Local energies for hard-core bosons on two fused pentagons

The bonds ⟨ij⟩ are 1–2, 1–5, 1–8, 2–3, 3–4, 4–5, 5–6, 6–7, 7–8. N bosons, at most one to a site, have H = Σ [V nᵢnⱼ − t(bᵢ†bⱼ + bⱼ†bᵢ)]. Enclose the lowest eigenvalue E₀ for
  (a) N = 6; t = 3; V = −2
  (b) N = 6; t = 1; V = 8
  (c) N = 6; t = 1; V = 3

Bounds are rounded outwards (lower ones down, upper ones up). Percentages come from the rounded numbers as printed.

(a) No off-diagonal element is positive, so by Perron–Frobenius some ground state is nonnegative and has every symmetry. Up to the site permutations (1 5)(2 4)(6 8) and (2 8)(3 7)(4 6), the amplitudes (with their weights) are ψ₁ on 11111100 (4), ψ₂ on 11111010 (2), ψ₃ on 11110110 (4), ψ₄ on 11110101 (4), ψ₅ on 11110011 (4), ψ₆ on 11101110 (2), ψ₇ on 11101101 (4), ψ₈ on 11101011 (2), ψ₉ on 11011101 (1), ψ₁₀ on 01110111 (1). The weight w counts the configurations that share an amplitude. H is symmetric for the squared norm Σ wψ², and ⟨H⟩ = Σ wψ(Hψ)/Σ wψ². On the amplitudes, H acts as
  (Hψ)₁ = −12ψ₁ − 3ψ₂ − 3ψ₄
  (Hψ)₂ = −6ψ₁ − 10ψ₂ − 6ψ₃
  (Hψ)₃ = −3ψ₂ − 8ψ₃ − 3ψ₄ − 3ψ₅ − 3ψ₆ − 3ψ₁₀
  (Hψ)₄ = −3ψ₁ − 3ψ₃ − 11ψ₄ − 3ψ₅ − 3ψ₇
  (Hψ)₅ = −3ψ₃ − 3ψ₄ − 10ψ₅ − 3ψ₈
  (Hψ)₆ = −6ψ₃ − 10ψ₆ − 6ψ₇
  (Hψ)₇ = −3ψ₄ − 3ψ₆ − 10ψ₇ − 3ψ₈ − 3ψ₉
  (Hψ)₈ = −6ψ₅ − 6ψ₇ − 10ψ₈
  (Hψ)₉ = −12ψ₇ − 10ψ₉
  (Hψ)₁₀ = −12ψ₃ − 8ψ₁₀
The row sums are −18, −22, −23, −23, −19, −22, −22, −22, −22, −20, so E₀ ≥ −23 (Gershgorin).

For any positive ψ, the lowest level is a weighted average of the entry-by-entry ratios Hψ/ψ, as the overlap of ψ with that nonnegative ground state shows. So the least ratio is a lower bound (Barta), while ⟨H⟩ is an upper bound. ψ = (3, 4, 5, 5, 4, 5, 5, 5, 5, 5) gives Hψ = (−63, −88, −109, −106, −85, −110, −110, −104, −110, −100), with ratios −21, −22, −21.8, −21.2, −21.25, −22, −22, −20.8, −22, −20. The least gives E₀ ≥ −22, and ⟨H⟩ = (−756 − 704 − 2180 − 2120 − 1360 − 1100 − 2200 − 1040 − 550 − 500)/(36 + 32 + 100 + 100 + 64 + 50 + 100 + 50 + 25 + 25) = −2085/97 ≤ −21.4948.

ψ = (10, 14, 17, 17, 13, 18, 18, 16, 19, 15) gives Hψ = (−213, −302, −367, −361, −280, −390, −390, −346, −406, −324), with ratios of about −21.3, −21.57, −21.59, −21.24, −21.54, −21.67, −21.67, −21.625, −21.37, −21.6. The least gives E₀ ≥ −65/3 ≥ −21.6667, and ⟨H⟩ = (−8520 − 8456 − 24956 − 24548 − 14560 − 14040 − 28080 − 11072 − 7714 − 4860)/(400 + 392 + 1156 + 1156 + 676 + 648 + 1296 + 512 + 361 + 225) ≤ −21.5194.

Hence −21.6667 ≤ E₀ ≤ −21.5194, a gap of 1.5% of the trial energy's depth below the best unsymmetrized configuration (at −12). Numerically (uncertified) E₀ ≈ −21.5224, so the lower bound has 98% of the slack.

(b) Now
  (Hψ)₁ = 48ψ₁ − ψ₂ − ψ₄
  (Hψ)₂ = −2ψ₁ + 40ψ₂ − 2ψ₃
  (Hψ)₃ = −ψ₂ + 32ψ₃ − ψ₄ − ψ₅ − ψ₆ − ψ₁₀
  (Hψ)₄ = −ψ₁ − ψ₃ + 31ψ₄ − ψ₅ − ψ₇
  (Hψ)₅ = −ψ₃ − ψ₄ + 40ψ₅ − ψ₈
  (Hψ)₆ = −2ψ₃ + 40ψ₆ − 2ψ₇
  (Hψ)₇ = −ψ₄ − ψ₆ + 40ψ₇ − ψ₈ − ψ₉
  (Hψ)₈ = −2ψ₅ − 2ψ₇ + 40ψ₈
  (Hψ)₉ = −4ψ₇ + 40ψ₉
  (Hψ)₁₀ = −4ψ₃ + 32ψ₁₀
The row sums are 46, 36, 27, 27, 37, 36, 36, 36, 36, 28, so E₀ ≥ 27.

ψ = (1, 1, 4, 4, 1, 1, 1, 1, 1, 5) gives Hψ = (43, 30, 116, 117, 31, 30, 33, 36, 36, 144), with ratios 43, 30, 29, 29.25, 31, 30, 33, 36, 36, 28.8. The least gives E₀ ≥ 144/5 = 28.8, and ⟨H⟩ = (172 + 60 + 1856 + 1872 + 124 + 60 + 132 + 72 + 36 + 720)/(4 + 2 + 64 + 64 + 4 + 2 + 4 + 2 + 1 + 25) = 1276/43 ≤ 29.6745.

ψ = (1, 3, 14, 11, 3, 3, 2, 1, 1, 20) gives Hψ = (34, 90, 408, 321, 94, 88, 64, 30, 32, 584), with ratios of about 34, 30, 29.14, 29.18, 31.33, 29.33, 32, 30, 32, 29.2. The least gives E₀ ≥ 204/7 ≥ 29.1428, and ⟨H⟩ = (136 + 540 + 22848 + 14124 + 1128 + 528 + 512 + 60 + 32 + 11680)/(4 + 18 + 784 + 484 + 36 + 18 + 16 + 2 + 1 + 400) ≤ 29.2615.

Hence 29.1428 ≤ E₀ ≤ 29.2615, a gap of 4.3% of the trial energy's depth below the best unsymmetrized configuration (at 32). Numerically E₀ ≈ 29.2395, so the lower bound has 81% of the slack.

(c) Now
  (Hψ)₁ = 18ψ₁ − ψ₂ − ψ₄
  (Hψ)₂ = −2ψ₁ + 15ψ₂ − 2ψ₃
  (Hψ)₃ = −ψ₂ + 12ψ₃ − ψ₄ − ψ₅ − ψ₆ − ψ₁₀
  (Hψ)₄ = −ψ₁ − ψ₃ + 11ψ₄ − ψ₅ − ψ₇
  (Hψ)₅ = −ψ₃ − ψ₄ + 15ψ₅ − ψ₈
  (Hψ)₆ = −2ψ₃ + 15ψ₆ − 2ψ₇
  (Hψ)₇ = −ψ₄ − ψ₆ + 15ψ₇ − ψ₈ − ψ₉
  (Hψ)₈ = −2ψ₅ − 2ψ₇ + 15ψ₈
  (Hψ)₉ = −4ψ₇ + 15ψ₉
  (Hψ)₁₀ = −4ψ₃ + 12ψ₁₀
The row sums are 16, 11, 7, 7, 12, 11, 11, 11, 11, 8, so E₀ ≥ 7.

ψ = (1, 2, 5, 4, 2, 3, 2, 2, 2, 6) gives Hψ = (12, 18, 43, 34, 19, 31, 19, 22, 22, 52), with ratios of about 12, 9, 8.6, 8.5, 9.5, 10.33, 9.5, 11, 11, 8.67. The least gives E₀ ≥ 17/2 = 8.5, and ⟨H⟩ = (48 + 72 + 860 + 544 + 152 + 186 + 152 + 88 + 44 + 312)/(4 + 8 + 100 + 64 + 16 + 18 + 16 + 8 + 4 + 36) = 1229/137 ≤ 8.9709.

ψ = (2, 6, 16, 12, 5, 7, 4, 3, 3, 20) gives Hψ = (18, 54, 142, 105, 44, 65, 35, 27, 29, 176), with ratios of about 9, 9, 8.875, 8.75, 8.8, 9.29, 8.75, 9, 9.67, 8.8. The least gives E₀ ≥ 35/4 = 8.75, and ⟨H⟩ = (144 + 648 + 9088 + 5040 + 880 + 910 + 560 + 162 + 87 + 3520)/(16 + 72 + 1024 + 576 + 100 + 98 + 64 + 18 + 9 + 400) ≤ 8.8511.

Hence 8.75 ≤ E₀ ≤ 8.8511, a gap of 3.2% of the trial energy's depth below the best unsymmetrized configuration (at 12). Numerically E₀ ≈ 8.8479, so the lower bound has 97% of the slack.